The order of the low levels of LiH₂³⁺ (line with spacings R and 3R/2, R = 1.25 bohr)

Two electrons move in the continuum around fixed nuclei: H(1), H(2) and Li lie on a line in that order, with spacings R and 3R/2, where R = 1.25. In atomic units Ĥ = h₁ + h₂ + 1/r₁₂, with h = −∇²/2 − 1/r_H(1) − 1/r_H(2) − 3/r_Li. Energies omit the nuclear repulsion, 1/1.25 + 3/1.875 + 3/3.125 = 3.36. The point group is C∞v, of whose rotations about the z axis only multiples of 45° are used to sort the states. Levels are numbered 1¹Σ⁺, 2¹Σ⁺, … in each sector. How much of their order can be proved?

Bounds are rounded outwards (lower ones down, upper ones up). Gaps come from the printed numbers.

The states of h below −0.64 are counted by the eigenvalues above 1 of its Birman–Schwinger kernel. Expanding that in 1950 Sturmians, with a bound on the rest, shows that eigenvalue number 28 is at most 0.977, so there are only 27: 9×σ + 5×π + 3×δ + φ. Gaussian orbitals |i⟩ approximate those, and 2×π + 4×σ more allow for correlation. Bounds on their residuals prove h ≥ Σ eᵢ|i⟩⟨i| − 0.64(1 − P), where P projects on all 35. These are the main ones used below, with their radius about the centre of charge, their mean inverse distance from each kind of centre (which shows where they sit) and their e:

orbital | √⟨r²⟩ | ⟨1/r_H(1)⟩ | ⟨1/r_H(2)⟩ | ⟨1/r_Li⟩ | e
1σ | 1.14 | 0.32 | 0.54 | 2.99 | −5.359
2σ | 1.45 | 0.79 | 1.30 | 0.61 | −2.708
1π | 1.80 | 0.35 | 0.53 | 0.77 | −1.925
3σ | 2.07 | 0.98 | 0.71 | 0.61 | −1.855
4σ | 2.4 | 0.26 | 0.37 | 0.80 | −1.718
2π | 2.5 | 0.48 | 0.53 | 0.46 | −1.333
5σ | 2.9 | 0.44 | 0.63 | 0.42 | −1.276
1δ | 2.9 | 0.30 | 0.38 | 0.41 | −1.100

Without repulsion a configuration has its bare energy, the sum of its e. A state with an electron outside P is only known to lie above −5.359 − 0.64 = −5.999, a ceiling on every bound from these orbitals. Bazley's projection restores part of the repulsion: by Cauchy–Schwarz, 1/r₁₂ is at least the operator that is (Q r₁₂ Q)⁻¹ on a set Q of configurations and 0 elsewhere, so that replacement lowers every level. Here Q holds all 1225 products, and the true Ĥ in the same space gives upper bounds (46 s). Each gap is relative to the level's distance below the one-electron ion at −5.358.

level | leading configuration (uncertified) | its bare energy | lower | upper | gap
1¹Σ⁺ | (1σ)² 96% | −5.359 − 5.359 = −10.718 | −9.151 | −8.993 | 4.3%
1³Σ⁺ | 1σ 2σ 96% | −5.359 − 2.708 = −8.067 | −7.561 | −7.553 | 0.36%
2¹Σ⁺ | 1σ 2σ 92% | −5.359 − 2.708 = −8.067 | −7.528 | −7.511 | 0.79%
2³Σ⁺ | 1σ 3σ 89% | −5.359 − 1.855 = −7.214 | −6.731 | −6.716 | 1.1%
3¹Σ⁺ | 1σ 3σ 84% | −5.359 − 1.855 = −7.214 | −6.682 | −6.644 | 3.0%
1³Π | 1σ 1π 90% | −5.359 − 1.925 = −7.284 | −6.673 | −6.658 | 1.2%
1¹Π | 1σ 1π 83% | −5.359 − 1.925 = −7.284 | −6.640 | −6.616 | 1.9%
3³Σ⁺ | 1σ 4σ 89% | −5.359 − 1.718 = −7.077 | −6.510 | −6.495 | 1.3%
4¹Σ⁺ | 1σ 4σ 78% | −5.359 − 1.718 = −7.077 | −6.462 | −6.425 | 3.5%
2³Π | 1σ 2π 85% | −5.359 − 1.333 = −6.692 | −6.277 | −6.262 | 1.7%
4³Σ⁺ | 1σ 5σ 83% | −5.359 − 1.276 = −6.635 | −6.260 | −6.247 | 1.5%
2¹Π | 1σ 2π 77% | −5.359 − 1.333 = −6.692 | −6.260 | −6.238 | 2.5%
5¹Σ⁺ | 1σ 5σ 74% | −5.359 − 1.276 = −6.635 | −6.250 | −6.230 | 2.3%
1³Δ | 1σ 1δ 89% | −5.359 − 1.100 = −6.459 | −6.102 | −6.087 | 2.1%
1¹Δ | 1σ 1δ 89% | −5.359 − 1.100 = −6.459 | −6.102 | −6.086 | 2.2%

The same calculation puts every other level at −6.031 or above, so exactly 5·1 + 3·2 + 4·3 + 3·6 = 41 states lie lower, counting each level's spin and spatial degeneracy. The proved order is 1¹Σ⁺ < 1³Σ⁺ < 2¹Σ⁺ < 2³Σ⁺ < {3¹Σ⁺, 1³Π} < 1¹Π < 3³Σ⁺ < 4¹Σ⁺ < 2³Π < {4³Σ⁺, 2¹Π, 5¹Σ⁺} < {1³Δ, 1¹Δ}, with overlapping enclosures in braces. Repulsion puts 3¹Σ⁺ below 1¹Π, although 1σ 3σ starts 0.070 above 1σ 1π.

Separate Temple–Lehmann bounds with correlated Gaussians narrow 1¹Σ⁺ to [−9.006191, −9.0061665], 1³Σ⁺ to [−7.5547075, −7.5546445] and 2¹Σ⁺ to [−7.51370, −7.51350].

Where one configuration makes up at least half of both a triplet and a singlet of the same symmetry, the best of these enclosures test Hund's rule. The means are those of the pure configuration in each spin:

configuration | levels | ⟨r₁₂⟩ | ⟨1/r₁₂⟩ | singlet − triplet | lower level
1σ 2σ | 1³Σ⁺, 2¹Σ⁺ | 2.12, 2.07 | 0.546, 0.612 | [0.0409445, 0.0412075] | triplet
1σ 3σ | 2³Σ⁺, 3¹Σ⁺ | 2.52, 2.47 | 0.525, 0.615 | [0.034, 0.087] | triplet
1σ 1π | 1³Π, 1¹Π | 1.74, 1.65 | 0.693, 0.800 | [0.018, 0.057] | triplet
1σ 4σ | 3³Σ⁺, 4¹Σ⁺ | 1.90, 1.85 | 0.624, 0.758 | [0.033, 0.085] | triplet
1σ 2π | 2³Π, 2¹Π | 2.76, 2.75 | 0.442, 0.470 | [0.002, 0.039] | triplet
1σ 5σ | 4³Σ⁺, 5¹Σ⁺ | 3.01, 3.00 | 0.409, 0.423 | [−0.003, 0.030] | undecided
1σ 1δ | 1³Δ, 1¹Δ | 2.85, 2.85 | 0.405, 0.408 | [−0.015, 0.016] | undecided